Dicke model of 5 qubits with a diamagnetic term and a direct dipole coupling

N = 5 qubits with Pauli matrices X, Y, Z couple to an untruncated mode through q = a + a† and y = ΣXᵢ/√N. In units of a's quantum,
H = a†a + 0.125ΣZᵢ + 0.25q² + 0.2qy − 0.25y².
Enclose the ground energy E over all spin sectors, and ⟨q²⟩.

Bounds are rounded outwards (lower ones down, upper ones up), and product states' energies are rounded up. Gaps come from the printed numbers.

With |A|² = A†A, a†a = |a − a†|²/4 + q²/4 − 1/2, so the commuting coordinates x = (q, y) have the potential xᵀKx/4, with K = [2, 0.4; 0.4, −1]. The qubits' splitting is Δ = 0.25. If their total spin were an oscillator (Holstein–Primakoff), the squared frequencies would be the eigenvalues of diag(1, 0.25)(K + diag(0, 0.25)), so z² − 1.8125z − 0.415 = 0 and z ≈ −0.206, 2.02. A negative root means that ⟨X⟩ = 0 is unstable at large N, so there is no estimate. A product state with ⟨X⟩ = 0.959, and each mode in its best Gaussian state, gives E ≤ −1.23167. Ritz's method on 486 permutation-symmetric states about ⟨X⟩ = 0 gives E ≤ −1.23572, a gain of C ≈ 0.00405.

From below, subtract |A|²/4 for one operator A on each mode and each qubit, as if the ground state were a Gaussian in x.
For a: A = (a − a†) + 1.41q + 0.28y. Its commutator leaves (1.41 − 1)/2 = 0.205.
For a qubit: A = −icY + 1.04(X − y/√5) + (0.03q + 0.03y)/√5. Its own X has the weight 1.04 + (0.03 − 1.04)/5 = 0.838, so c = 0.25/0.838 ≈ 0.29833 makes the commutator supply 0.125Z. In the sum over the group, Σ(X − y/√N)² = N − y² and its cross terms cancel, so the group costs 5(c² + 1.04²)/4 ≤ 1.46326.
Let W's rows be the linear forms in x that end each A. What is left of K is
K + diag(0, 1.04²) − WᵀW = [0.011, 0.0043; 0.0043, 0.0023].
That is positive semidefinite, with the nonzero pivots 0.011, 6.2e-4, so E ≥ 0.205 − 1.46326 = −1.25826.

With more digits, and with parts of W left out:
restriction | lower bound | gap/C | time
no x in the mode's A (adiabatic) | −1.950 | 176 | 10 ms
W diagonal | −1.551 | 78 | 10 ms
no q in the qubits' A | −1.256 | 5.0 | 10 ms
no y in the mode's A | −1.534 | 74 | 10 ms
no restriction | −1.25513 | 4.8 | 10 ms

Re-optimized squares give H + 0.05q² ≥ −1.2123 and H − 0.05q² ≥ −1.3016. Subtracting E ≤ −1.23572 and dividing shows 0.4684 ≤ ⟨q²⟩ ≤ 1.3176 in the ground state, where a's vacuum has 1.

With one thing changed, and C taken afresh in each row:
change | product state's ⟨X⟩ | its energy | oscillator estimate | E | gap/C
mode–qubit couplings × 0.25 | 0.951 | −1.1461 | unstable | [−1.1698, −1.1503] | 4.6
× 0.5 | 0.952 | −1.1631 | unstable | [−1.1868, −1.1673] | 4.6
× 0.75 | 0.955 | −1.1915 | unstable | [−1.2152, −1.1957] | 4.6
× 1.5 | 0.967 | −1.3476 | unstable | [−1.3706, −1.3514] | 5.1
× 2 | 0.975 | −1.5126 | unstable | [−1.5347, −1.5162] | 5.1
each N × 4 | 0.97 | −5.49629 | unstable | [−5.51340, −5.49722] | 17
each N × 20 | 0.972 | −28.25312 | unstable | [−28.26899, −28.25399] | 17